The lowest energy per electron in the attractive Hubbard model on a chain with four-rings and four sites per cell

Spin-½ electrons move on an infinite one-dimensional lattice with sites A, B, C and D in each cell. Each cell's bonds, with the far end's cell offset in brackets, are of five types:
  α: A–B
  β: A–D
  γ: C–D
  δ: A–A(1)
  ζ: B–D(1)
Coordination numbers are 4 for A, 2 for B, 1 for C, and 3 for D.

  H = −Σ_bonds t T_ij + Σ_sites U d_i,

with T_ij = Σ_σ (c†_iσ c_jσ + h.c.), n_i = n_i↑ + n_i↓ and d_i = n_i↑ n_i↓. Here t = 1 and U = −4. What is the least x = x_c for which H + xN ≥ 0 at every electron number N? Then −x_c is the infimum of the energy per electron.

Bounds are rounded outwards (lower ones down, upper ones up), and Lanczos's values of Δ up; a tiny safety margin can shift even round values. Percentages come from the printed bounds.

A lower bound on x_c. A pair of energy Δ shows that x_c ≥ −Δ/2. At wave number k the one-electron levels solve ε⁴ + (2 cos k)ε³ − 4ε² − (2 cos k)ε + 1 = 0. Apply 3 c†_A↑ c†_A↓ + c†_B↑ c†_B↓ + c†_D↑ c†_D↓, summed over the cells R with phase exp(ikR) at k = 0, to the empty lattice. Lanczos's recursion from this state has the diagonal elements −4, 0, −17/1316, ≈0.0065726, ≈−0.030755 and squared couplings 146/11, 10528/803, ≈8.6372, ≈9.8550. Numbers marked ≈ are rounded from exact fractions, which the later steps use. Two vectors give Δ = −2 − √(4 + 146/11) ≤ −6.1560, and further ones −6.7574, −6.9009 and −6.9461.
A larger basis has every configuration, up to translation, that H reaches in a few steps from a pair within one site. With 144 of them, the lowest Δ is about −6.964 at k = 0, −6.883 at π/6, −6.658 at π/3, −6.346 at π/2, −6.043 at 2π/3, −5.847 at 5π/6 and −5.786 at π. At k = 0 the proved bounds are:
steps | configurations | x_c is at least
1 | 14 | 3.0814
2 | 30 | 3.3807
3 | 52 | 3.4535
4 | 80 | 3.4753
6 | 144 | 3.4822
9 | 240 | 3.4825
Going on to 336 configurations adds nothing at this precision.
One electron at k = 0 has energy at most −3.0589, so x_c ≥ 3.0589, which is no better.

An upper bound. Spread the terms of one cell of H + xN over equivalent places in a cluster operator h, or in several (I, II, …). The whole is then a positive sum of symmetric copies of these, so if the empty state is lowest in each, it is an exact ground state. The table has the least x for which this was proved, with each type of term's total shared equally and with the shares optimized. In equal sharing, each of several clusters counts once for every symmetric copy that it has per cell. Sites are named by position, so B1 is site B of cell 1.
row | sites | bonds | equal weights | optimized | excess over 3.4825 | seconds
(a) | A0 C0 D0; A0 B0 D1; A0 B0 A1 | 1β 1γ; 1α 1ζ; 1α 1δ | 5.301 | 3.969 | 14% | 0.2
(b) | A0 B0 A1 D1; B0 A1 C1 D1 | 1α 1β 1δ 1ζ; 1β 1γ 1ζ | 5.031 | 3.888 | 12% | 0.2
(c) | A0 B0 A1 C1 D1 | 1α 1β 1γ 1δ 1ζ | 3.883 | 3.883 | 12% | <0.1
(d) | A0 B0 A1 B1 C1 D1 | 2α 1β 1γ 1δ 1ζ | 3.912 | 3.843 | 10% | 0.2
(e) | A0 B0 C0 D0 A1 C1 D1 | 1α 2β 2γ 1δ 1ζ | 3.901 | 3.838 | 10% | 1
(f) | A0 B0 A1 B1 C1 D1 A2 | 2α 1β 1γ 2δ 1ζ | 4.164 | 3.686 | 5.8% | 1

Row (a), with sites numbered from 1 as listed, has bonds β 13, γ 23 in I, α 12, ζ 23 in II and α 12, δ 13 in III. At x = 3.97, take
  h on I = −T_13 − T_23 + 0.163 d_1 − 4 d_2 − 3.447 d_3 + 0.354 n_1 + 3.97 n_2 + 3.083 n_3.
  h on II = −0.308 T_12 − T_23 + 0.049 d_1 − 2.443 d_2 − 0.553 d_3 + 0.072 n_1 + 2.449 n_2 + 0.887 n_3.
  h on III = −0.692 T_12 − T_13 − 3.478 d_1 − 0.734 d_3 − 1.557 d_2 + 2.557 n_1 + 0.987 n_3 + 1.521 n_2.
With 1, 2, … electrons the lowest levels are all positive: about 0.0007, 0.002, 1.89, 2.93, 6.11, 7.53 on I; 0.0002, 0.00007, 0.25, 0.41, 2.65, 3.87 on II; 0.41, 0.0009, 1.12, 1.40, 3.40, 4.36 on III. So x_c ≤ 3.97. The table's 3.969 has a separate certificate, not shown, with less rounded coefficients.

Row (b) has bonds α 12, β 34, δ 13, ζ 24 in I and β 24, γ 34, ζ 14 in II. At x = 3.89, take
  h on I = −T_12 − T_34 − T_13 − T_24 − 1.86 d_1 − 2.14 d_3 − 4 d_2 − 4.039 d_4 + 1.868 n_1 + 2.021 n_3 + 3.889 n_2 + 3.631 n_4.
  h on II = −T_34 − 4 d_3 + 0.039 d_4 + 0.001 n_2 + 0.001 n_1 + 3.89 n_3 + 0.259 n_4.
The levels are all positive: about 0.50, 0.002, 1.82, 2.51, 4.82, 5.64, 8.93, 10.78 on I; 0.001, 0.002, 0.003, 0.004, 0.006, 0.008, 3.23, 4.34 on II. So x_c ≤ 3.89. The table's 3.888 has a separate certificate.

Row (d) has bonds α 12 34, β 36, γ 56, δ 13, ζ 26. At x = 3.85, take
  h = −0.385 T_12 − 0.615 T_34 − T_36 − T_56 − T_13 − T_26 − 1.075 d_1 − 2.925 d_3 − 2.217 d_2 − 1.783 d_4 − 4 d_5 − 4 d_6 + 1.29 n_1 + 2.56 n_3 + 2.215 n_2 + 1.635 n_4 + 3.85 n_5 + 3.85 n_6.
The levels are all positive: about 0.40, 0.008, 1.26, 1.43, 2.82, 3.25, 5.08, 5.99, 8.34, 9.48, 12.95, 14.80. So x_c ≤ 3.85. The table's 3.843 has a separate certificate.

Row (f) is best, and equal weights reach only 3.883. Result: 3.4825 ≤ x_c ≤ 3.686. So no larger complex can lie more than 0.2035 per electron below the best of the trial states. The upper bound comes from row (f), by a separate certificate that is not shown.